Two electrons in a harmonic trap with a barrier, in one dimension

Two electrons (ħ = m = 1) move in the continuum on the whole line, in the potential v(x) = 0.25x² + 2 exp(−(x − 0.5)²/0.25). They have the softened Coulomb repulsion w(r) = 2/√(r² + 1). E is the lowest singlet, and E′ the lowest triplet.

Bounds, including those on orbital energies and Onsager's cost, are rounded outwards (lower ones down, upper ones up). Gaps and the percentage recovered come from the printed numbers.

Cutting the line at ±6 with Neumann conditions can only lower E, and v ≥ 9.000 outside. With one or two electrons out there, their repulsion dropped and the rest bounded as below, the energy is at least 0.745 + 9.000 = 9.745 or 2 × 9.000 = 18.000. So a lower bound for |x| < 6 holds on the whole line, up to 9.745.

Inside the cuts, orbitals 1 to 4 have energies of at least 0.745, 1.372, 1.962, 2.748. Dropping w gives E ≥ 2 × 0.745 = 1.490.

Onsager: w is positive definite, so the two electrons with countercharges 1.1 and 0.7 at −1.25 and 1.25 have energy ≥ 0, self-terms included. In place of their repulsion, v gains 1.1w(|x + 1.25|) + 0.7w(|x − 1.25|), at a cost of ½(2 + 1.1² + 0.7²)w(0) + 0.77w(2.5) ≤ 4.272. The new levels inside the cuts give E ≥ 2 × 3.147 − 4.272 = 2.022, recovering 40% of w's effect (about 1.33).

A preliminary trial state gives E ≤ 2.82. Bazley's inequality w ≥ P[P(w + c)⁻¹P]⁻¹P − c holds for any projection P and shift c > 0. If P keeps the orbital products with energy under the cutoff 2.82 + c, all others stay at or above 2.82, and a finite matrix gives the bound. For the orbitals (1,1) alone, ⟨w⟩ ≈ 1.564 would become 1/0.5052 − 0.5 ≈ 1.479 at c = 0.5. The cutoff 3.32 keeps (1,1), (1,2), (1,3) and (2,2), where 1/(w + 0.5) ≈ [[0.505, −0.058, 0.048, −0.037], [−0.058, 0.706, −0.103, 0.096], [0.048, −0.103, 0.576, −0.062], [−0.037, 0.096, −0.062, 0.568]]. From unrounded entries and orbital energies, H becomes [[3.0048, 0.1345, −0.1352, 0.0922], [0.1345, 3.1093, 0.2316, −0.2186], [−0.1352, 0.2316, 4.0129, 0.1498], [0.0922, −0.2186, 0.1498, 4.0667]], which gives 2.814. The final trial state's main configurations in the first eight orbitals have these uncertified weights.
orbitals | energy | in that matrix's lowest state | in the final trial state
(1,1) | 2 × 0.745 = 1.490 | 0.4993 | 0.4875
(1,2) | 0.745 + 1.372 = 2.117 | 0.4123 | 0.4154
(1,3) | 0.745 + 1.962 = 2.707 | 0.0518 | 0.0515
(2,2) | 2 × 1.372 = 2.744 | 0.0366 | 0.0371
(2,3) | 1.372 + 1.962 = 3.334 | left out | 0.0071
(1,4) | 0.745 + 2.748 = 3.493 | left out | 0.0006
(3,3) | 2 × 1.962 = 3.924 | left out | 0.0003
all others | – | under 0.0005 | 0.0005

Rayleigh–Ritz with walls at ±6 gives upper bounds, and gaps are relative to w's effect, 1.33.
c | cutoff | Neumann states | lower | upper | gap | time
0.5 | 3.32 | 4 | 2.814 | 2.832 | 1.4% | 20 ms
2 | 4.82 | 11 | 2.81570 | 2.81631 | 0.046% | 20 ms
5 | 7.82 | 30 | 2.815885 | 2.815950 | 0.0049% | 30 ms
10 | 12.82 | 83 | 2.8158998 | 2.8159063 | 0.00049% | 40 ms
So 2.8158998 ≤ E ≤ 2.8159063. The trial state has ⟨w⟩ ≈ 0.939 and largest natural occupations 1.6986, 0.2965, 0.0049, under 0.0001.

The same method encloses the other state.
state | bound without w (inside the cuts) | main orbitals and weight | lower | upper | minus E
lowest triplet | 2.117 | (1,2), 96% | 2.8972309 | 2.8972347 | [0.0813246, 0.0813349]

Other repulsions give:
w | E | E′ − E
0.2/√(r² + 1) | [1.64564, 1.64566] | [0.55532, 0.55535]
0.5/√(r² + 1) | [1.87389, 1.87391] | [0.44904, 0.44907]
1/√(r² + 1) | [2.23521, 2.23523] | [0.28531, 0.28534]
3/√(r² + 1) | [3.22674, 3.22675] | [0.02666, 0.02669]